A waveguide of width 3 with two bulges

x | 0 | 2 | 4 | 6 | 10 | 11 | 15 | 21 | 23 | 26 | 27 | 31 | 35
ceiling | 3 | 4 | 2 | 3 | 0 | 1 | 2 | 1 | −1 | −1 | 1 | 0 | 2
floor | 0 | 1 | 0 | −2 | −4 | −4 | −3 | −2 | −2 | −2 | −2 | −1 | −1

Two hard walls run straight between these heights, and level beyond them. Bound the eigenvalues λₙ of −∇² below the continuum.

Bounds are rounded outwards (lower ones down, upper ones up), and all levels with the potential V are rounded down. Gaps and percentages come from the printed numbers.

The continuum's edge is π²/9 = 1.096623. A cross-section of width w costs at least V = π²/w², so the lowest level of −f″ + Vf is a lower bound. Trial states f(x) times the local transverse ground state instead see W = V + (π²(a² + ab + b²)/3 + (a − b)²/4)/w², where a and b are the floor's and ceiling's slopes. So every level of −f″ + Wf is an upper bound (Born–Huang).

x | w | a, b | Ww²
0 to 2 | 3 | 1/2, 1/2 | 5π²/4 = 12.34
2 to 4 | 3 to 2 | −1/2, −1 | 19π²/12 + 1/16 = 15.69
4 to 6 | 2 to 5 | −1, 1/2 | 5π²/4 + 9/16 = 12.90
6 to 10 | 5 to 4 | −1/2, −3/4 | 67π²/48 + 1/64 = 13.79
10 to 11 | 4 to 5 | 0, 1 | 4π²/3 + 1/4 = 13.41
11 to 15 | 5 | 1/4, 1/4 | 17π²/16 = 10.49
15 to 21 | 5 to 3 | 1/6, −1/6 | 109π²/108 + 1/36 = 9.989
21 to 23 | 3 to 1 | 0, −1 | 4π²/3 + 1/4 = 13.41
23 to 26 | 1 | 0, 0 | π² = 9.870
26 to 27 | 1 to 3 | 0, 2 | 7π²/3 + 1 = 24.03
27 to 31 | 3 to 1 | 1/4, −1/4 | 49π²/48 + 1/16 = 10.14
31 to 35 | 1 to 3 | 0, 1/2 | 13π²/12 + 1/16 = 10.75

At the energy edge − κ², the solution that decays on the left starts with f′/f = κ. By Sturm, a level lies lower exactly if f has a node or ends with f′/f < −κ. In unit steps, integrate with each step's least V at κ = 0.8, and with its largest W at κ = 0.74. The integration carries unrounded values.

to x | w there | least V | f′/f | largest W | f′/f
1 | 3 | 1.097 | 0.800 | 1.371 | 0.877
2 | 3 | 1.097 | 0.800 | 1.371 | 0.902
3 | 5/2 | 1.097 | 0.800 | 2.510 | 1.364
4 | 2 | 1.579 | 1.025 | 3.922 | 1.823
5 | 7/2 | 0.806 | 0.697 | 3.225 | 1.643
6 | 5 | 0.395 | 0.370 | 1.053 | 0.860
7 | 19/4 | 0.395 | 0.223 | 0.611 | 0.500
8 | 9/2 | 0.437 | 0.166 | 0.681 | 0.424
9 | 17/4 | 0.487 | 0.169 | 0.764 | 0.447
10 | 4 | 0.546 | 0.220 | 0.862 | 0.520
11 | 5 | 0.395 | 0.128 | 0.838 | 0.532
12 | 5 | 0.395 | 0.057 | 0.419 | 0.255
13 | 5 | 0.395 | −0.005 | 0.419 | 0.094
14 | 5 | 0.395 | −0.069 | 0.419 | −0.038
15 | 5 | 0.395 | −0.142 | 0.419 | −0.180
16 | 14/3 | 0.395 | −0.240 | 0.459 | −0.336
17 | 13/3 | 0.453 | −0.320 | 0.532 | −0.533
18 | 4 | 0.526 | −0.368 | 0.624 | −0.958
19 | 11/3 | 0.617 | −0.333 | 0.743 | −7.8
20 | 10/3 | 0.734 | −0.113 | 0.899 | node
21 | 3 | 0.888 | 0.295 | 1.110 | –
22 | 2 | 1.097 | 0.664 | 3.352 | –
23 | 1 | 2.467 | 1.359 | 13.409 | –
24 | 1 | 9.870 | 3.063 | 9.870 | –
25 | 1 | 9.870 | 3.068 | 9.870 | –
26 | 1 | 9.870 | 3.068 | 9.870 | –
27 | 3 | 1.097 | 1.015 | 24.029 | –
28 | 5/2 | 1.097 | 0.839 | 1.622 | –
29 | 2 | 1.579 | 1.030 | 2.534 | –
30 | 3/2 | 2.467 | 1.392 | 4.506 | –
31 | 1 | 4.386 | 1.969 | 10.138 | –
32 | 3/2 | 4.386 | 1.982 | 10.755 | –
33 | 2 | 2.467 | 1.446 | 4.780 | –
34 | 5/2 | 1.579 | 1.099 | 2.689 | –
35 | 3 | 1.097 | 0.853 | 1.721 | –

The first ends above −0.8 with no node, so no level is below 0.4566. The second has a node, so λ₁ ≤ 0.5491. These and finer steps give these levels, where with V only the first is a bound:

step | levels with V | with W
1 | 0.4585, 0.5828, 0.7398, 0.9600 | 0.5420, 0.8025, 0.9653
1/4 | 0.4739, 0.6164, 0.7788, 1.0168 | 0.5254, 0.7587, 0.9050
1/32 | 0.4785, 0.6270, 0.7909, 1.0342 | 0.5211, 0.7468, 0.8896

Cutting off a lead 1.5 widths down with a Robin wall of coefficient κ leaves a tail that costs at least its threshold minus κ². So λₙ is at least the smaller of that and the cut region's n-th level, which finite elements bound by Lehmann–Goerisch. The same functions, with tails that decay at the rate κ, give upper bounds. Binding is the edge minus the upper bound.

n | κ | lower | upper | binding/edge | gap/binding
1 | 0.7645 | 0.511996 | 0.511998 | 53.3% | 0.00034%
2 | 0.6174 | 0.715271 | 0.715277 | 34.8% | 0.0016%
3 | 0.4807 | 0.865415 | 0.865417 | 21.1% | 0.00087%
4 | 0.1746 | 1.06610 | 1.06612 | 2.78% | 0.066%

Neumann cuts at x = 0 and 35 leave level 5 at or above 1.328, so exactly four levels lie below the edge. Of the binding energies of the first four, in steps of 1/32, V gives 106%, 123%, 132% and 205%, and W gives 98%, 92%, 90% and nothing.